Heat-bath dynamics of the Blume–Emery–Griffiths chain

Each site of an infinite chain has a spin +, 0 or −. A configuration's weight has a factor 3 for each bond ++ or −−, 1/4 for each bond +− or −+, 2 for each spin 0 and 2 for each spin +. At rate 1 each site is redrawn given all the others. Bound the generator's gap Δ in equilibrium.

All bounds are rounded outwards (lower ones down, upper ones up). The percentage width comes from the printed bounds.

Minus the generator is H = Σhᵢ, with projectors hᵢ = 1 − (conditional average over site i). In each context, with a dot for that site, the odds of +:0:− are
288:32:1 in +·+
24:8:1 in +·0 0·+
6:8:3 in +·− −·+
2:2:1 in 0·0
1:4:6 in 0·− −·0
1:16:72 in −·−

Path coupling gives Δ ≥ κ if a one-site difference between two copies always heals faster, by κ, than it spreads. The difference heals at rate 1, and spreads at the total variation by which it shifts a neighbour's law. When the site beyond is +, 0, −, that is:
difference | either side | worst total
+/0 | 200/1177, 18/55, 69/187 | 138/187
+/− | 990/1819, 7/11, 957/1513 | 14/11
0/− | 70/187, 19/55, 258/979 | 140/187
So κ = 1 − 14/11 = −3/11, which fails.

H² is H plus anticommutators, and only nearby ones can be negative. They obey {hᵢ,hⱼ} ≥ −c(hᵢ + hⱼ), with c the largest canonical correlation below 1 between the two sites, given the rest. The leading cases, one for each nonzero value:
context | joint weights | c²
+··+ | [[1728,192,6], [192,64,8], [6,8,3]] | 0.0674
+··0 | [[288,96,12], [32,32,16], [1,4,6]] | 0.173
+··− | [[288,384,144], [32,128,192], [1,16,72]] | 0.221
0··0 | [[24,8,1], [8,8,4], [1,4,6]] | 27225x² − 9021x + 100 = 0, x = 0.320
0··− | [[24,32,12], [8,32,48], [1,16,72]] | 183073x² − 55721x + 440 = 0, x = 0.296
−··− | [[6,8,3], [8,32,48], [3,48,216]] | 0.189
So c ≤ 0.566: H² ≥ (1 − 2c)H has coefficient −0.132 and fails.

The transfer matrix on +, 0, − is [[24,8,1], [8,8,4], [2,8,12]]/4. From 8x³ − 88x² + 239x − 110 = 0 its top eigenvalue is 7.027, with left vector (1, 0.4689, 0.1785) and right (1, 0.4689, 0.3570). Unrounded, these give P(++) = 0.665211, P(+0) = 0.103967, P(+−) = 0.009896, P(0+) = 0.103967, P(00) = 0.048747, P(0−) = 0.018559, P(−+) = 0.009896, P(−0) = 0.018559, P(−−) = 0.021198.

Upper bounds. A test function Σₓe^(ikx)uₓ gives Δ ≤ f/S, its Dirichlet form over its variance, per site. Below, [w] is 1 where the string w occurs and 0 elsewhere. For u = spin at k = 0, f sums probability × rate × |change|² over one direction of each move that contributes: +(0→+)+ 0.0631 × 96/107 × 1; +(0→+)0 0.0296 × 8/11 × 1; +(0→+)− 0.0113 × 6/17 × 1; +(−→+)+ 0.00197 × 96/107 × 4; +(−→+)0 0.00370 × 8/11 × 4; +(−→+)− 0.00422 × 6/17 × 4; +(−→0)+ 0.00197 × 32/321 × 1; +(−→0)0 0.00370 × 8/33 × 1; +(−→0)− 0.00422 × 8/17 × 1; 0(0→+)+ 0.0296 × 8/11 × 1; 0(0→+)0 0.0139 × 2/5 × 1; 0(0→+)− 0.00528 × 1/11 × 1; 0(−→+)+ 0.00370 × 8/11 × 4; 0(−→+)0 0.00694 × 2/5 × 4; 0(−→+)− 0.00792 × 1/11 × 4; 0(−→0)+ 0.00370 × 8/33 × 1; 0(−→0)0 0.00694 × 2/5 × 1; 0(−→0)− 0.00792 × 4/11 × 1; −(0→+)+ 0.0113 × 6/17 × 1; −(0→+)0 0.00528 × 1/11 × 1; −(0→+)− 0.00201 × 1/89 × 1; −(−→+)+ 0.00422 × 6/17 × 4; −(−→+)0 0.00792 × 1/11 × 4; −(−→+)− 0.00905 × 1/89 × 4; −(−→0)+ 0.00422 × 8/17 × 1; −(−→0)0 0.00792 × 4/11 × 1; −(−→0)− 0.00905 × 16/89 × 1. S is the Fourier sum of the covariances at all distances, and both come from unrounded values. The best few distinct bounds from each length of string, with k the best multiple of π/2 or π/3 for each u:
u | mean | covariance at distance 0, 1, … | k | S | f | Δ ≤
spin | 0.729 | 0.297, 0.135, 0.0643 | 0 | 0.815 | 0.188 | 0.231
[+] | 0.779 | 0.172, 0.0583, 0.0261 | 0 | 0.3890 | 0.1286 | 0.331
[−] | 0.0497 | 0.0472, 0.0187, 0.00872 | 0 | 0.1183 | 0.03058 | 0.259
[+] − [0] | 0.608 | 0.581, 0.137, 0.0542 | 0 | 1.06 | 0.487 | 0.460
[++] | 0.665 | 0.223, 0.125, 0.0425 | 0 | 0.632 | 0.293 | 0.464
[−−] | 0.0212 | 0.0207, 0.00860, 0.00341 | 0 | 0.050912 | 0.021076 | 0.414
[+++] | 0.568 | 0.245, 0.162, 0.0915 | 0 | 0.8684 | 0.4934 | 0.569
[−−−] | 0.00905 | 0.00897, 0.00378, 0.00157 | 0 | 0.02203 | 0.01283 | 0.583
Optimizing u on 2, 3, 4, 5 sites (6, 18, 54, 162 parameters, 0.1 s) gives Δ ≤ 0.202, 0.192, 0.189, 0.188 at k = 0.

Lower bounds. Let εₘ be the least nonzero level of m consecutive terms with the worst fixed boundary. Terms more than 1 apart commute, so their products are ≥ 0, and ‖h‖ ≤ 1. Squaring the block and adding its translates, as Knabe did, then gives Δ ≥ (mεₘ − 1)/(m − 1), which no length below makes positive. Gosset and Mozgunov's weights j(m + 1 − j) on the terms give (35/32)(ε₅ − 1/7) at m = 5. A semidefinite program also finds a γ for which H² − γH splits into positive m-term pieces and positive distant products, so Δ ≥ γ.
m | largest matrix | εₘ ≥ | that boundary | Gosset–Mozgunov | unknowns in the program | γ | seconds
2 | 9 | 0.4344 | 0…0 | none | 27 | 0.00165 | 0.03
3 | 27 | 0.2827 | 0…− | none | 324 | 0.0933 | 0.1
4 | 81 | 0.2179 | 0…− | 0.0213 | 3159 | 0.128 | 7
5 | 243 | 0.1770 | −…− | 0.0373 | – | not run | 0.2

So 0.128 ≤ Δ ≤ 0.188, a width of 32% of the upper bound.